Exactly solvable pieces for the spin-1 Heisenberg model on a partly triangle-decorated prismatic pentagonal lattice, J = (−1/2, 1, 1/2, 1/3)

Spins 1 sit on the infinite prismatic pentagonal lattice with an extra site joined to both ends of each bond of one kind. Its 2D cell has five sites (A1, A2, B, C1, C2), and A2(−1,0) is A2 shifted by (−1,0) cells. Each cell's nine bonds form four symmetry classes:
class 1, J₁ = −1/2: A1–A2, A1–A2(−1,0) (original bonds, making chains)
class 2, J₂ = 1: A1–C1, A1–C2, A2–C1, A2–C2(1,0) (making chains)
class 3, J₃ = 1/2: A1–B(0,−1), A2–B (original bonds, making three-site paths)
class 4, J₄ = 1/3: B–B(1,0) (original bonds, making chains)
H = Σ J Sᵢ·Sⱼ counts each bond once, with ħ = 1. Bound the ground-state energy per site, e.

Decimal bounds are rounded outwards (lower ones down, upper ones up). Gaps and percentages come from the printed numbers.

Let cₖ be the mean of ⟨S·S⟩ over class k. The classes have 2/5, 4/5, 2/5 and 1/5 bonds per site, so e = −(1/5)c₁ + (4/5)c₂ + (1/5)c₃ + (1/15)c₄. An operator inequality on a small piece, averaged over its symmetry copies, constrains c₁, c₂, c₃ and c₄ in any state. Minimizing e under such constraints gives a lower bound. A piece's sites are numbered as listed, and a sum of spins shares its letter with its quantum number.

Single bonds allow −2 ≤ c₁, c₂, c₃, c₄ ≤ 1, so e ≥ −7/3, with the optimum c = (1, −2, −2, −2).

Stars.
(a) On the two-arm star {A1, C1, C2}, K = S₂+S₃ and T = S₁+K give S₁·K = (1/2)T(T+1) − (1/2)K(K+1) − 1, with minimum −3 at (K, T) = (2, 1) (next −2 at (1, 0), then −1 at (1, 1) and (2, 2)). Its two bonds of class 2 give 2c₂ ≥ −3, which the last optimum's −4 violates.
(b) The two-arm star {B, B(1,0), B(−1,0)} has the levels of (a). Its two bonds of class 4 give 2c₄ ≥ −3, which the last optimum's −4 violates.
(c) On the three-arm star {A1, C1, C2, B(0,−1)}, K = S₂+S₃+S₄ and T = S₁+K give S₁·K = (1/2)T(T+1) − (1/2)K(K+1) − 1, with minimum −4 at (K, T) = (3, 2) (next −3 at (2, 1), then −2 at (1, 0)). Its bonds 1–2, 1–3 (class 2) and 1–4 (class 3) give 2c₂ + c₃ ≥ −4, which the last optimum's −6 violates.
By c₁ ≤ 1, (a), (b) and (c), e = (1/5)(−c₁) + (1/5)(2c₂) + (1/30)(2c₄) + (1/5)(2c₂ + c₃) ≥ −1/5 − 3/5 − 1/10 − 4/5 = −17/10, now at c = (1, −3/2, −1, −3/2).

Simplices gain nothing, as c = (1, −3/2, −1, −3/2) still satisfies the one inequality kept for these pieces: c₁ + 2c₂ ≥ −3, from equal weights on the triangle {A1, A2, C1}.

Pieces with weighted inner bonds gain nothing, as c = (1, −3/2, −1, −3/2) still satisfies all 29 inequalities kept for these pieces, which aren't listed here.

Trial states give upper bounds.
Put B, C1 and C2 down and A1 and A2 up in every cell. Then 0 of 2, 4 of 4, 2 of 2 and 0 of 1 bonds are antiparallel, so c = (1, −1, −1, 1) and e ≤ −17/15 < −1.1333.
On each antiparallel bond, with i up and j down, now apply exp(−2iθ SˣᵢSʸⱼ), and write s = sin θ, u = cos θ. These gates commute, and a partner of spin S shortens a site's mean spin by u^(2S). Summing 2S over a site's partners gives m = 6 (A1, A2) and 4 (B, C1, C2). With g = uᵐ⁻¹, a gated bond's ⟨S·S⟩ is multiplied by gᵢgⱼ + s(gᵢ + gⱼ), and any other's by u^(2S) for each partner that its ends don't share:
  c₁ = u⁸
  c₂ = −u⁸ − su³ − su⁵
  c₃ = −u⁸ − su³ − su⁵
  c₄ = u⁸
At s = 0.19, c ≈ (0.8632, −1.2164, −1.2164, 0.8632) and e ≤ −1.3314.

Each row keeps the pieces above it, except in the last column. Gaps run from the exact fractions above to the −1.3314 of the gated state, relative to its magnitude.
pieces added | inequalities kept for these pieces (the strongest for each left side) | e ≥ | gap | e ≥ from these and single bonds
single bonds | 8 | −2.3334 | 75% | −2.3334
stars | 18 | −1.7000 | 28% | −1.7000
simplices | 1 | −1.7000 | 28% | −2.3334
pieces with weighted inner bonds | 29 | −1.7000 | 28% | −1.8334
The last column also rests on:
  c₁ + 4c₂ ≥ −5, from weights 2 (1–2, 1–3) and 1 (2–3) on the triangle {C1, A1, A2}
  c₁ + 3c₂ + c₃ ≥ −5, from weights 1 (1–2, 1–3, 1–4, 1–5, 4–5) on the 5-site piece {A1, C2, B(0,−1), A2, C1}
  for pieces with weighted inner bonds, e = (9/20)(−c₁) + (1/15)c₄ + (1/20)(c₁ + 4c₂) + (1/5)(c₁ + 3c₂ + c₃) ≥ −9/20 − 2/15 − 1/4 − 1 = −11/6
Of the inequalities kept in all rows together, 42 aren't printed above, as no bound in the table needs them.

So −1.7000 ≤ e ≤ −1.3314. The gated state leaves slack 0.1368 in c₁ ≤ 1, 0.5672 in (a), 4.7264 in (b) and 0.3508 in (c). Multiplied by 1/5, 1/5, 1/30 and 1/5, that is 7%, 31%, 43% and 19% of the gap of 0.3686. With e ≤ −1.3314, single bonds and the lettered inequalities force c₁ ≥ −0.843; −1.500 ≤ c₂ ≤ −0.789; c₃ ≤ 0.843; c₄ ≥ −1.500.